Two-mode Dicke model of 4 qubits with a direct dipole coupling

N = 4 qubits with Pauli matrices X, Y, Z couple to two untruncated modes through q = a + a†, q′ = b + b† and y = ΣXᵢ/√N. In units of a's quantum,
H = a†a + 2.25b†b + ΣZᵢ + 0.3qy + 0.2q′y + 0.25y².
Enclose the ground energy E over all spin sectors, and ⟨q²⟩.

Bounds and percentage ranges are rounded outwards (lower ends down, upper ends up). Gaps and percentage errors come from the printed numbers.

With |A|² = A†A, a†a = |a − a†|²/4 + q²/4 − 1/2, so the commuting coordinates x = (q, q′, y) have the potential xᵀKx/4, with K = [1, 0, 0.6; 0, 2.25, 0.4; 0.6, 0.4, 1]. The qubits' splitting is Δ = 2. If their total spin were an oscillator (Holstein–Primakoff), the squared frequencies would be the eigenvalues of diag(1, 2.25, 2)(K + diag(0, 0, 2)), so z³ − 12.0625z² + 39.9975z − 26.01 = 0 and z ≈ 0.855, 4.61, 6.60. The unrounded roots estimate E as (Σ√z − 5.25)/2 − 4 ≈ −3.80481. A product state with ⟨X⟩ = 0, and each mode in its best Gaussian state, gives E ≤ −3.75000. Ritz's method on 16605 permutation-symmetric states about it gives E ≤ −3.80201, a gain of C ≈ 0.0520.

From below, subtract |A|²/4 for one operator A on each mode and each qubit, as if the ground state were a Gaussian in x.
For a: A = (a − a†) + 0.965q − 0.009q′ + 0.183y. Its commutator leaves (0.965 − 1)/2 = −0.0175.
For b: A = 1.5(b − b†) − 0.014q + 1.494q′ + 0.132y. Its commutator leaves (2.241 − 2.25)/2 = −0.0045.
For a qubit: A = −icY + 1.341(X − y/√4) + (0.256q + 0.123q′ + 1.657y)/√4. Its own X has the weight 1.341 + (1.657 − 1.341)/4 = 1.42, so c = 2/1.42 ≈ 1.40845 makes the commutator supply Z. In the sum over the group, Σ(X − y/√N)² = N − y² and its cross terms cancel, so the group costs 4(c² + 1.341²)/4 ≤ 3.78202.
Let W's rows be the linear forms in x that end each A. What is left of K is
K + diag(0, 0, 1.341²) − WᵀW = [0.003043, −0.001887, 0.001061; −0.001887, 0.002754, 0.000628; 0.001061, 0.000628, 0.001719].
That is positive semidefinite, with the nonzero pivots 0.0030, 0.0016, 3.0e-4, so E ≥ −0.0175 − 0.0045 − 3.78202 = −3.80402.

With more digits, and with parts of W left out:
restriction | lower bound | gap/C | time
no x in the modes' A (adiabatic) | −5.396 | 31 | 9 ms
W diagonal | −4.282 | 9.2 | 9 ms
no q or q′ in the qubits' A | −3.865 | 1.2 | 9 ms
no y in the modes' A | −3.820 | 0.35 | 9 ms
no restriction | −3.80227 | 0.0050 | 9 ms
The oscillator estimate is too low by 4.8% to 5.4% of C.

Re-optimized squares give H + 0.01q² ≥ −3.79173 and H − 0.01q² ≥ −3.81306. Subtracting E ≤ −3.80201 and dividing shows 1.028 ≤ ⟨q²⟩ ≤ 1.105 in the ground state, where a's vacuum has 1.

With one thing changed, and C taken afresh in each row:
change | product state's energy (⟨X⟩ = 0) | oscillator estimate | E | gap/C
mode–qubit couplings × 0.25 | −3.750000 | −3.777026 | [−3.772737, −3.772664] | 0.0032
× 0.5 | −3.750000 | −3.782395 | [−3.778443, −3.778343] | 0.0035
× 0.75 | −3.75000 | −3.79154 | [−3.78817, −3.78801] | 0.0042
× 1.5 | −3.75000 | −3.84620 | [−3.84627, −3.84548] | 0.0083
× 2 | −3.7500 | −3.9168 | [−3.9212, −3.9181] | 0.018
each N × 4 | −15.750000 | −15.804810 | [−15.804211, −15.804142] | 0.0013
each N × 20 | −79.750000 | −79.804810 | [−79.804693, −79.804677] | 2.9e-4